Effective mass along ∇x from the ground state's density, in a rhombohedral lattice with space group R3̄c

In the infinite continuum, H = −∇² + (∇²√ρ)/√ρ has ground state √ρ, where

ρ = 1 + 0.2 C₁
C₁ = cos(3x − 2y − z) − cos(3x − y + z) − cos(2x − 3y − z) + cos(2x + y + z) + cos(x − 3y + z) − cos(x + 2y − z)

The coordinates are the phases of the reciprocal basis vectors, in which ∇² = ∂x² + ∂x∂y + ∂y² + 0.1∂z². For small k along ∇x the lowest band is φ|k|². Bound φ = m/m*, which is also a mean-field condensate's superfluid fraction at this density.

Bounds and percentage ranges are rounded outwards (lower limits down, upper ones up). Percentages come from the printed numbers.

For periodic u, the state √ρ exp(iκ(x + u)) has energy κ²J, where J = ⟨ρ|∇(x + u)|²⟩ is a mean over the cell. The best u is exact to order κ², so φ = min J. Subdividing the cell proves 0.12 ≤ ρ ≤ 1.88, so φ ≥ 0.12. By Cauchy–Schwarz, any conserved current also gives a lower bound. A uniform one gives φ ≥ 1/⟨1/ρ⟩ ≥ 0.83. At fixed x, ρ averages to 1, so no u(x) improves on φ ≤ 1.

Any u has a residual r = ∇·ρ∇(x + u), and correcting it would lower J by exactly ⟨r (−∇·ρ∇)⁻¹ r⟩. Replacing ρ there by its extremes puts the minimum between J − R/0.12 and J − R/1.88, where R = ⟨r (−∇²)⁻¹ r⟩. These 21 waves are needed, with −∇²f = tf:

wave | t | mean square
f₁ = sin(3x − y + z) − sin(2x + y + z) | 7.1 | 1
f₂ = sin(3x − 2y − z) − sin(x + 2y − z) | 7.1 | 1
f₃ = sin(2x − 3y − z) + sin(x − 3y + z) | 7.1 | 1
f₄ = sin(x − 2z) | 1.4 | 1/2
f₅ = sin(y + 2z) + sin(x − y + 2z) | 1.4 | 1
f₆ = sin(2x − y) + sin(x + y) | 3 | 1
f₇ = sin(3x − y − 2z) + sin(2x + y − 2z) | 7.4 | 1
f₈ = sin(3x − 2y + 2z) + sin(x + 2y + 2z) | 7.4 | 1
f₉ = sin(2x − 3y + 2z) − sin(x − 3y − 2z) | 7.4 | 1
f₁₀ = sin(4x − 2y) + sin(2x + 2y) | 12 | 1
f₁₁ = sin(4x − 2z) | 16.4 | 1/2
f₁₂ = sin(4y + 2z) + sin(4x − 4y + 2z) | 16.4 | 1
f₁₃ = sin(5x − y) + sin(4x + y) | 21 | 1
f₁₄ = sin(5x − 4y) + sin(x + 4y) | 21 | 1
f₁₅ = sin(4x − 5y) − sin(x − 5y) | 21 | 1
f₁₆ = sin(5x + 2z) | 25.4 | 1/2
f₁₇ = sin(5y − 2z) + sin(5x − 5y − 2z) | 25.4 | 1
f₁₈ = sin(6x − 3y) + sin(3x + 3y) | 27 | 1
f₁₉ = sin(6x − 2y + 2z) + sin(4x + 2y + 2z) | 28.4 | 1
f₂₀ = sin(6x − 4y − 2z) + sin(2x + 4y − 2z) | 28.4 | 1
f₂₁ = sin(4x − 6y − 2z) − sin(2x − 6y + 2z) | 28.4 | 1

∇x·∇C₁ = 2.5 f₁ − 2 f₂ + 0.5 f₃. So u = 0 has r = 0.5 f₁ − 0.4 f₂ + 0.1 f₃ and R = 0.5²×1/7.1 + 0.4²×1/7.1 + 0.1²×1/7.1 ≈ 0.05915, giving 0.507 ≤ φ ≤ 0.969, which gains nothing from below. Next vary u in f₁, f₂ and f₃.

−∇·(C₁∇f₁) = (7/20) f₅ − (37/20) f₈ − (37/20) f₉ + 3 f₁₀ + (41/10) f₁₂ − (21/4) f₁₃ − (21/4) f₁₄ + (127/10) f₁₆ + (27/4) f₁₈ − (71/10) f₁₉
−∇·(C₁∇f₂) = (7/20) f₅ − (3/4) f₆ + (37/20) f₇ − (37/20) f₉ − (41/5) f₁₁ + (21/4) f₁₃ + (21/4) f₁₅ − (127/20) f₁₇ − (27/4) f₁₈ + (71/10) f₂₀
−∇·(C₁∇f₃) = (7/10) f₄ − (3/4) f₆ − (37/20) f₇ + (37/20) f₈ + 3 f₁₀ − (41/10) f₁₂ − (21/4) f₁₄ + (21/4) f₁₅ + (127/20) f₁₇ − (71/10) f₂₁

With coefficients c₁, c₂ and c₃, J = 1 − c₁ + 0.8 c₂ − 0.2 c₃ + 7.1 c₁² + 7.1 c₂² + 7.1 c₃². Near its minimum, u = 0.07 f₁ − 0.056 f₂ + 0.014 f₃ has J ≈ 0.9408 and
r = 0.003 f₁ − 0.0024 f₂ + 0.0006 f₃ − 0.00196 f₄ − 0.00098 f₅ − 0.0063 f₆ + 0.0259 f₇ + 0.02072 f₈ + 0.00518 f₉ − 0.0504 f₁₀ − 0.09184 f₁₁ − 0.04592 f₁₂ + 0.1323 f₁₃ + 0.0882 f₁₄ + 0.0441 f₁₅ − 0.1778 f₁₆ − 0.0889 f₁₇ − 0.1701 f₁₈ + 0.0994 f₁₉ + 0.07952 f₂₀ + 0.01988 f₂₁.
Then R ≈ 0.00465 (its largest parts being 23% from f₁₈, 18% from f₁₃ and 13% from f₁₆), so 0.902 ≤ φ ≤ 0.939. The best u has the symmetry of ∇x·∇ρ, and all such waves up to a cutoff give:

symmetrized waves in u | J ≤ | φ ≥ | φ ≤ | width/(1 − φ) | time
24 with t ≤ 7.1 | 0.941 | 0.901 | 0.939 | 59% | 1 ms
55 with t ≤ 12.6 | 0.941 | 0.903 | 0.939 | 56% | 6 ms
124 with t ≤ 21 | 0.939 | 0.913 | 0.938 | 39% | 3 ms
279 with t ≤ 35.9 | 0.9356 | 0.9304 | 0.9352 | 7.4% | 14 ms

So 1.0692 ≤ m*/m ≤ 1.0749. The table's percentages take 1 − φ as 0.0648. Second order in ρ − 1 gives 1 − 0.05915, which is provably too high, by 8.7% to 16% of 1 − φ. Along ∇z, φ lies in [0.9982, 0.9983], so that direction is lighter.

Changing the modulation gives:

ρ | second order | certified φ
1 + 0.1 C₁ | 0.9852 | [0.9848, 0.9850]